Proving the ground-state spin of a six-site cluster with 12 bonds as a hopping varies

The six sites have one orbital each, and the 12 bonds are 1–2–3–4–5–6, 1–3, 1–4, 1–5, 2–4, 2–5, 3–5 and 4–6. The Hamiltonian is H = −t Σ hᵢⱼ + U Σ nᵢ↑nᵢ↓, where hᵢⱼ = Σσ (c†ᵢσ cⱼσ + h.c.) hops along a bond. Here t = −1 and U = 12, so energies are in units of |t|.

Let H(λ) be this Hamiltonian with the hopping on 1–4, 1–5, 2–4, 2–5, 3–4 and 3–5 multiplied by λ. E(S) is the finite model's lowest energy with six electrons and total spin S. Which spin is lowest at each point of 0.8 ≤ λ ≤ 2?

Lower bounds are rounded down, intervals where the spin is proved are rounded inwards, and those that contain a crossing outwards. Percentages come from the printed intervals.

Values on a grid prove nothing in between, but each E is a minimum of functions linear in λ, and so is concave. It therefore lies above the chord through any two lower bounds, between their points, and below the straight line ⟨H(λ)⟩ of any one trial state, whose slope is that state's hopping energy on the scaled bonds per unit λ. The lower bounds below come from verified Cholesky factorizations (the numbers of multiplets are 175 for S = 0 and 189 for S = 1; 0.2 s in all), and the lines from the lowest state at each point, rounded upwards.

λ | E(0) ≥ | line above E(0) | E(1) ≥ | line above E(1) | other spins ≥
0.8 | −1.4498 | −0.524 − 1.1571λ | −1.2693 | −0.6315 − 0.797λ | −0.8260
1.18 | −1.9849 | −0.0358 − 1.6517λ | −1.9773 | 0.9875 − 2.5124λ | −1.3783
1.2 | −2.0182 | −0.0064 − 1.6764λ | −2.0279 | 1.029 − 2.5473λ | −1.4188
1.5 | −2.6489 | 2.0153 − 3.1094λ | −2.8633 | 1.6389 − 3.0014λ | −2.1150
2 | −4.3350 | 2.8669 − 3.6008λ | −4.5060 | 2.5547 − 3.5303λ | −3.5914

The lines above E(1) from λ = 1.5 and 2 meet at λ ≈ 1.73152, at a height of −3.5581. The nearest rival chord, under E(0), is at −3.4296 there and clears both ends too, so S = 1 on that whole interval. Between λ = 1.18 and 1.2, the chord under E(1) minus the line −0.0358 − 1.6517λ above E(0) goes from 0.007506 to −0.01006, which gives S = 0 from 1.18 up to 1.1885. Between λ = 1.2 and 1.18, the chord under E(0) minus the line 1.029 − 2.5473λ above E(1) goes from 0.00956 to −0.008086, which gives S = 1 from 1.2 down to 1.1892. The points were chosen one at a time, each near the middle of a long stretch that was still open. Using every interval's chords and the lines from its two ends, they decide this much:

point added | proved | share of the range left open
0.8 and 2 | S = 0 on (0.8, 0.91); S = 1 on (1.85, 2) | 78%
1.5 | S = 0 on (0.8, 0.96); S = 1 on (1.34, 2) | 32%
1.2 | S = 0 on (0.8, 1.155); S = 1 on (1.192, 2) | 3.1%
1.18 | S = 0 on (0.8, 1.1885); S = 1 on (1.1892, 2) | 0.058%

The singlet and the triplet cross somewhere in 1.1885 ≤ λ ≤ 1.1892. At λ = 1.18 their lines' slopes are −1.6517 and −2.5124, so raising λ favours the triplet.